Ground state of 12 particles with the inverse-cube repulsion 1/r³ on a cone

12 identical classical particles lie on the cone z = 2ρ, ρ ≤ 1 (ρ is the distance from the z axis). Each of the 66 pairs adds v = 1/r³, with r the straight-line distance. Enclose the lowest energy E₀ over all configurations.

Bounds, including the cost of any other n, are rounded outwards (lower ones down, upper ones up). Gaps come from the printed bounds, and shares of the gap are rounded so that they add up.

The tangent in r² at r = 1.85 gives v ≥ 0.39484 − 0.069221r² (rounded outwards). All points lie in a ball of squared radius 1.5625, so Σ_pairs r² ≤ 225, and E₀ ≥ 10.4. A regular 12-gon at ρ = 1 has the distances 0.518, 1, 1.414, 1.732, 1.932, 2. Unrounded, they give v = 7.21, 1.00, 0.354, 0.192, 0.139, 0.125, so E₀ ≤ 107.5.

The best of 600 numerical descents (point group Cs), with its particles grouped by place on the meridian, and with distances and energies from the unrounded positions:
particles | ρ | z | azimuths φ (°) | nearest r | Σv within
1 | 0 | 0 | – | 0.82 | 0
1 | 0.367 | 0.733 | 155 | 0.82 | 0
1 | 0.543 | 1.085 | 335 | 0.913 | 0
2 | 0.628 | 1.256 | 74 235 | 0.851 | 0.527
7 | 1 | 2 | 0 51 104 155 205 258 309 | 0.85 to 0.86 | 13.534
Pairs between rows add 1.813 (1 with 2), 0.560 (1 with 3), 0.722 (1 with 4), 0.626 (1 with 5), 1.079 (2 with 3), 3.245 (2 with 4), 1.658 (2 with 5), 2.630 (3 with 4), 2.996 (3 with 5), 8.414 (4 with 5). The total, verified and rounded up, gives E₀ ≤ 37.804.

Let K(x, x′) = Σ_m K_m(s, s′) cos m(φ − φ′), s being the place on the meridian. If each K_m is a positive semidefinite form in a few functions of s, then Σ_ij K, with i = j included, is a sum of squares. Subtracting it and sharing the one-body terms among the pairs gives E₀ ≥ 66 min [v − 2K(x, x′) + W(x) + W(x′)] with W = −K(x, x)/11. With functions adapted to the trial configuration above, a semidefinite program picks K at sampled positions, and the minimum is then bounded rigorously on small cells that cover all positions. Its dual, the relaxed optimum, is a pair distribution that no configuration need have. The table gives its (uncertified) particle count and mean z in zones cut midway between the rows above, omitting zones with under 0.01 and merging neighbours whose means nearly coincide. Gaps are relative to 12a|v′(a)| = 58.4, with a = 0.851 the median nearest distance.
functions for m = 0, 1, … | relaxed optimum | lower bound | gap | seconds
4 1 1 | 0.55 at 0.01, 2.2 at 0.76, 0.36 at 1.15, 0.03 at 1.36, 8.86 at 2 | 21.9 | 27% | 6.0
5 2 2 1 | 1.04 at 0.01, 2.58 at 0.99, 0.05 at 1.32, 8.33 at 2 | 32.41 | 9.2% | 7.0
7 4 3 2 2 1 | 0.97 at ≈0, 0.44 at 0.68, 1.96 at 1.03, 1.29 at 1.25, 7.34 at 2 | 37.246 | 0.96% | 6.1
9 7 5 4 3 3 2 1 1 | 1 at ≈0, 0.88 at 0.76, 1.18 at 1.08, 1.76 at 1.24, 7.18 at 2 | 37.653 | 0.26% | 9.0
12 10 9 7 6 5 4 4 3 2 1 1 | 1 at ≈0, 0.88 at 0.75, 1.2 at 1.08, 1.78 at 1.25, 7.14 at 2 | 37.727 | 0.13% | 15

A harmonic costs nothing on a thin ring where its own sum vanishes. On the trial's largest row, the unrounded angles give Σ_ij cos m(φ − φ′) = 7×10⁻⁵, 0.02, 0.01, 0.02, 0.1, 0.002, 48.46, 0.01, 0.37, 0.15, 0.15 for m = 1 to 11. Of the best kernel's gap of 0.077 (with shares from unrounded values), 33% is the trial's Σ_ij K, led by m = 2 (14%), m = 0 (10%) and m = 5 (4%). Passing from sampled positions to whole cells loses 34%, and the rest is pairs above the minimum.

The number n of particles with z < 1.625 is 5 in the trial and 4.86 in the best kernel's relaxed optimum. Once n is fixed, pairs with two, one or no particles there can have separate minima. For n = 5 a new kernel gives 10 × 0.596186 + 35 × 0.591822 + 21 × 0.527732 ≥ 37.758. One more kernel is made for n = 0 to 4 together and one for n = 6 to 12 together (57 s in all), and each n takes the best bound from any kernel, the earlier ones included:
n | E, at least
0 to 2 | 44.149
3 | 41.750
4 | 38.557
5 | 37.758
6 | 39.345
7 | 41.261
8 to 12 | 43.104
Every ground state thus has n = 5, and any other n costs at least 0.75 more. In all, 37.758 ≤ E₀ ≤ 37.804, a gap of 0.079% against the tangent's 47%.